Ground state of 5 logarithmic charges on the interval (−1, 2) beside 3 fixed charges

5 classical unit charges move on the interval (−1, 2), with the pair energy −ln|x − x′|. Each also has the energy U(x) = −2 ln|x + 1| − (3/2) ln|x| − (3/2) ln|x − 2|, from a charge 2 fixed at −1, a charge 3/2 fixed at 0 and a charge 3/2 fixed at 2. Find the lowest energy E₀, and how many charges lie on each side of 0.

Bounds, including the cost of any other n, are rounded outwards (lower ones down, upper ones up). Gaps come from the printed bounds.

With the order fixed, and the number n of charges left of 0, every term is convex, so the energy lies above its tangent plane and a stationary point is that sector's minimum. Following Stieltjes, let y = Π(x − x_i). The force on x_i from the other mobile charges is y″/(2y′), and must equal U′ = −2/(x + 1) − (3/2)/x − (3/2)/(x − 2). So (x³ − x² − 2x)y″ + (10x² − 8x − 6)y′ vanishes at all 5 zeros of y, and is a multiple of y. The leading power fixes the factor as 70x + λ, with λ still free.

Moving 70xy to the left leaves a tridiagonal eigenvalue problem for λ:
1 ↦ −70x
x ↦ −60x² − 8x − 6
x² ↦ −48x³ − 18x² − 16x
x³ ↦ −34x⁴ − 30x³ − 30x²
x⁴ ↦ −18x⁵ − 44x⁴ − 48x³
x⁵ ↦ −60x⁵ − 70x⁴
The leading minors of λ minus this matrix, by the three-term recursion, are
λ
λ² + 8λ − 420
λ³ + 26λ² − 1236λ − 7560
λ⁴ + 56λ³ − 1896λ² − 56160λ + 378000
λ⁵ + 100λ⁴ − 1064λ³ − 182016λ² − 75888λ + 28969920
λ⁶ + 160λ⁵ + 3676λ⁴ − 316416λ³ − 8607888λ² + 95178240λ + 1261915200

The last has 6 real roots. Each gives a y with a different n, as isolating its zeros in interval arithmetic shows, so every sector is covered. Σx and E use the unrounded zeros.
λ | Σx | zeros | n | E, at least
−103.299 | −2.405 | −0.855, −0.68, −0.479, −0.279, −0.112 | 5 | 19.7370
−66.87 | −0.382 | −0.823, −0.613, −0.377, −0.159, 1.591 | 4 | 8.8183
−35.454 | 1.364 | −0.78, −0.522, −0.242, 1.207, 1.701 | 3 | 1.8878
−8.725 | 2.849 | −0.721, −0.391, 0.843, 1.364, 1.754 | 2 | −1.6517
15.014 | 4.167 | −0.625, 0.534, 1.019, 1.452, 1.787 | 1 | −2.204036
39.334 | 5.519 | 0.324, 0.723, 1.14, 1.519, 1.813 | 0 | 0.2242
Each sector attains its E, so −2.204036 ≤ E₀ ≤ −2.204035, with n = 1. Any other n costs at least 0.55 more. For n = 1, y ≈ x⁵ − 4.167x⁴ + 5.175x³ − 0.6852x² − 2.210x + 0.8833.

Cluster bounds, for comparison. Averaging over all subsets of m charges, E is 20/(m(m − 1)) times the mean energy of a subset in the weaker field tU, with t = (m − 1)/4. The same equation gives a subset's minimum. The last column is the gap per pair, relative to the unit coupling.
m | t | best positions | minimum | factor | lower bound | gap
2 | 1/4 | −0.595, 1.579 | −0.80811 | 10 | −8.082 | 59%
3 | 1/2 | −0.614, 0.924, 1.703 | −1.55714 | 10/3 | −5.191 | 30%
4 | 3/4 | −0.621, 0.664, 1.283, 1.757 | −2.05354 | 5/3 | −3.423 | 12%